Exactly solvable pieces for the spin-1 Heisenberg model on a bond-depleted body-centred cubic lattice, J = (1, 1/2, 1/2, −1/3)

Spins 1 sit on an infinite body-centred cubic lattice with 3/8 of its bonds removed. Its 3D cell has four sites (A1, A2, B1, B2), and A2(−1,−1,0) is A2 shifted by (−1,−1,0) cells. Each cell's ten bonds form four symmetry classes:
class 1, J₁ = 1: A1–A2, A1–A2(−1,−1,0) (making chains)
class 2, J₂ = 1/2: B1–B2, B1–B2(1,−1,0) (making chains)
class 3, J₃ = 1/2: A1–B2(−1,0,−1), A1–B2(0,−1,−1), A2–B1, A2–B1(−1,1,0) (making chains)
class 4, J₄ = −1/3: A1–A2(−1,0,0), A1–A2(0,−1,0) (making chains)
H = Σ J Sᵢ·Sⱼ counts each bond once, with ħ = 1. Bound the ground-state energy per site, e.

Decimal bounds are rounded outwards (lower ones down, upper ones up). Gaps and percentages come from the printed numbers.

Let cₖ be the mean of ⟨S·S⟩ over class k. The classes have 1/2, 1/2, 1 and 1/2 bonds per site, so e = (1/2)c₁ + (1/4)c₂ + (1/2)c₃ − (1/6)c₄. An operator inequality on a small piece, averaged over its symmetry copies, constrains c₁, c₂, c₃ and c₄ in any state. Minimizing e under such constraints gives a lower bound. A piece's sites are numbered as listed, and a sum of spins shares its letter with its quantum number.

Single bonds allow −2 ≤ c₁, c₂, c₃, c₄ ≤ 1, so e ≥ −8/3, with the optimum c = (−2, −2, −2, 1).

Stars.
(a) On the three-arm star {A1, A2, A2(−1,−1,0), B2(−1,0,−1)}, K = S₂+S₃+S₄ and T = S₁+K give S₁·K = (1/2)T(T+1) − (1/2)K(K+1) − 1, with minimum −4 at (K, T) = (3, 2) (next −3 at (2, 1), then −2 at (1, 0)). Its bonds 1–2, 1–3 (class 1) and 1–4 (class 3) give 2c₁ + c₃ ≥ −4, which the last optimum's −6 violates.
(b) The three-arm star {B1, A2, B2, B2(1,−1,0)} has the levels of (a). Its bonds 1–3, 1–4 (class 2) and 1–2 (class 3) give 2c₂ + c₃ ≥ −4, which the last optimum's −6 violates.
(c) On the four-arm star {A1, A2, A2(−1,−1,0), B2(−1,0,−1), B2(0,−1,−1)}, K = S₂+S₃+S₄+S₅ and T = S₁+K give S₁·K = (1/2)T(T+1) − (1/2)K(K+1) − 1, with minimum −5 at (K, T) = (4, 3) (next −4 at (3, 2), then −3 at (2, 1)). Its bonds 1–2, 1–3 (class 1) and 1–4, 1–5 (class 3) give 2c₁ + 2c₃ ≥ −5, which the last optimum's −8 violates.
By c₄ ≤ 1, (a), (b) and (c), e = (1/6)(−c₄) + (1/8)(2c₁ + c₃) + (1/8)(2c₂ + c₃) + (1/8)(2c₁ + 2c₃) ≥ −1/6 − 1/2 − 1/2 − 5/8 = −43/24, now at c = (−3/2, −3/2, −1, 1).

Complete multipartite pieces.
(d) On the square {A1, B1(−1,0,−1), B2(−1,0,−1), B2(0,−1,−1)} (opposite corners first), K = S₁+S₂, L = S₃+S₄ and T = K+L give K·L = (1/2)T(T+1) − (1/2)L(L+1) − (1/2)K(K+1), with minimum −6 at (K, L, T) = (2, 2, 0) (next −5 at (2, 2, 1)). Its bonds 2–3, 2–4 (class 2) and 1–3, 1–4 (class 3) give 2c₂ + 2c₃ ≥ −6, which the last optimum's −5 satisfies.
They gain nothing, as c = (−3/2, −3/2, −1, 1) still satisfies all 3 inequalities kept for these pieces. The others are 2c₁ + 2c₄ ≥ −6, from equal weights on the square {A1, A1(1,0,0), A2, A2(0,−1,0)} (opposite corners first); and 2c₃ + 2c₄ ≥ −6, from equal weights on the square {A1, B1(−1,0,0), A2(−1,0,0), A2(0,−1,0)} (opposite corners first).

Trial states give upper bounds.
Put A2 and B2 down and A1 and B1 up, reversing with each step along the first, second or third axis. Then 2 of 2, 2 of 2, 4 of 4 and 0 of 2 bonds are antiparallel, so c = (−1, −1, −1, 1) and e ≤ −17/12 < −1.4166.
On each antiparallel bond, with i up and j down, now apply exp(−2iθ SˣᵢSʸⱼ), and write s = sin θ, u = cos θ. These gates commute, and a partner of spin S shortens a site's mean spin by u^(2S). Summing 2S over a site's partners gives m = 8. With g = uᵐ⁻¹, a gated bond's ⟨S·S⟩ is multiplied by gᵢgⱼ + s(gᵢ + gⱼ), and any other's by u^(2S) for each partner that its ends don't share:
  c₁ = −u¹⁴ − 2su⁷
  c₂ = −u¹⁴ − 2su⁷
  c₃ = −u¹⁴ − 2su⁷
  c₄ = u¹⁶
At s = 0.12, c ≈ (−1.13157, −1.13157, −1.13157, 0.89044) and e ≤ −1.5628.

Each row keeps the pieces above it, except in the last column. Gaps run from the exact fractions above to the −1.5628 of the gated state, relative to its magnitude.
pieces added | inequalities kept for these pieces (the strongest for each left side) | e ≥ | gap | e ≥ from these and single bonds
single bonds | 8 | −2.6667 | 71% | −2.6667
stars | 20 | −1.7917 | 15% | −1.7917
complete multipartite pieces | 3 | −1.7917 | 15% | −2.4167
The last column also rests on:
  for complete multipartite pieces, e = (1/2)c₁ + (1/4)c₃ + (1/6)(−c₄) + (1/8)(2c₂ + 2c₃) ≥ −1 − 1/2 − 1/6 − 3/4 = −29/12
Of the inequalities kept in all rows together, 17 aren't printed above, as no bound in the table needs them.

So −1.7917 ≤ e ≤ −1.5628. The gated state leaves slack 0.1096 in c₄ ≤ 1, 0.6053 in (a), 0.6053 in (b) and 0.4737 in (c). Multiplied by 1/6, 1/8, 1/8 and 1/8, that is 8%, 33%, 33% and 26% of the gap of 0.2289. With e ≤ −1.5628, single bonds and the lettered inequalities force c₁ ≤ −0.292; c₂ ≤ −0.584; c₃ ≤ 0.208; c₄ ≥ −0.374.

Varying J₃ alone also uses:
  2c₁ ≥ −3, from equal weights on the two-arm star {A1, A2, A2(−1,−1,0)}
  2c₃ ≥ −3, from equal weights on the two-arm star {A1, B2(−1,0,−1), B2(0,−1,−1)}
  2c₂ ≥ −3, from equal weights on the two-arm star {B1, B2, B2(1,−1,0)}
  2c₂ + 2c₃ ≥ −5, from equal weights on the four-arm star {B1, A2, B2, A2(1,−1,0), B2(1,−1,0)}
The bound is then a broken line:
J₃ | optimal c | e ≥
0 to 3/4 | (−3/2, −3/2, −1, 1) | −31/24 − J₃
3/4 to 2 | (−1, −1, −3/2, 1) | −11/12 − (3/2)J₃